An electron in an island with two mirror planes and 10 facets

In nm, the crystal is cut out by z ≥ 0, y ≤ 2, z ≤ 1, x + y ≤ 3 and y + 2z ≤ 3, with their images under sign changes of x and y. Bound the lowest eigenvalue λ of the continuum −∇² with hard walls, and the confinement energy 38.1λ/m meV for an effective mass of m = 0.04 electron masses.

Bounds are rounded outwards (lower ones down, upper ones up). Gaps, percentages and energies in meV come from the printed bounds.

facet | copies | corners | area | distance from (0, 0, 1/2) | copies×area/distance
z = 0 | 1 | (−1, −2, 0), (1, −2, 0), (3, 0, 0), (1, 2, 0), (−1, 2, 0), (−3, 0, 0) | 16 | 1/2 | 32
y = 2 | 2 | (−1, 2, 0), (−1, 2, 1/2), (1, 2, 1/2), (1, 2, 0) | 1 | 2 | 1
z = 1 | 1 | (−2, −1, 1), (2, −1, 1), (3, 0, 1), (2, 1, 1), (−2, 1, 1), (−3, 0, 1) | 10 | 1/2 | 20
x + y = 3 | 4 | (3, 0, 0), (1, 2, 0), (1, 2, 1/2), (2, 1, 1), (3, 0, 1) | 7√2/4 | 3√2/2 | 14/3
y + 2z = 3 | 2 | (−2, 1, 1), (2, 1, 1), (1, 2, 1/2), (−1, 2, 1/2) | 3√5/2 | 2√5/5 | 15/2

The volume is 8/3 + 4/3 + 5/3 + 7 + 2 = 44/3, and a ball of that volume has a lower level (Faber–Krahn), so λ ≥ 4.280. A trial state that is constant on scaled copies of the surface gives λ ≤ π²Σ(area/distance)/(3×volume) ≈ π²×65.167/(3×14.667), at most 14.62.

The section at height z has the area S = 16 for 0 ≤ z ≤ 1/2 and 18 − 8z² for 1/2 ≤ z ≤ 1. By Faber–Krahn in the plane it costs at least V = (2.4048255…)²π/S, so the lowest level of −f″ + Vf is a lower bound. With each slab's least V, integrate −f″ + Vf = 11f downwards from f(1) = 0:

down to z | largest S | V ≥ | −f′/f
0.95 | 10.78 | 1.68 | 19.8
0.9 | 11.52 | 1.57 | 9.68
0.85 | 12.22 | 1.48 | 6.19
0.8 | 12.88 | 1.41 | 4.35
0.75 | 13.50 | 1.34 | 3.17
0.7 | 14.08 | 1.29 | 2.31
0.65 | 14.62 | 1.24 | 1.63
0.6 | 15.12 | 1.20 | 1.05
0.55 | 15.58 | 1.16 | 0.523
0.5 | 16.00 | 1.13 | 0.025
0.45 | 16.00 | 1.13 | −0.472
0.4 | 16.00 | 1.13 | −0.993
0.35 | 16.00 | 1.13 | −1.57
0.3 | 16.00 | 1.13 | −2.24
0.25 | 16.00 | 1.13 | −3.09
0.2 | 16.00 | 1.13 | −4.25
0.15 | 16.00 | 1.13 | −6.05
0.1 | 16.00 | 1.13 | −9.41
0.05 | 16.00 | 1.13 | −18.9
0 | 16.00 | 1.13 | −395

With no node, λ ≥ 11. Among states even under x → −x and y → −y, Liu's Crouzeix–Raviart bound (13554 faces) puts the first two levels above 9.50 and 11.8. Given the second, Lehmann–Goerisch turns each Ritz upper bound into a lower one, here with polynomials on 85 tetrahedra:

degree | functions | lower | upper | gap/upper | time
2 | 105 | 6.5 | 11.6 | 44% | 40 ms
3 | 361 | 11.17 | 11.43 | 2.3% | 90 ms
4 | 866 | 11.373 | 11.418 | 0.39% | 0.2 s
6 | 2963 | 11.4098 | 11.4162 | 0.056% | 1.1 s

With 11.4098 ≤ λ ≤ 11.4162, the energy is 10867.8 to 10874.0 meV, of which Faber–Krahn proves 37% and the slices 96%. The lowest level that is odd under x → −x lies in [12.776, 12.816], by the same method, so it is 1295 to 1340 meV higher. The lowest level that is odd under y → −y lies in [14.578, 14.624], by the same method, so it is 3011 to 3062 meV higher.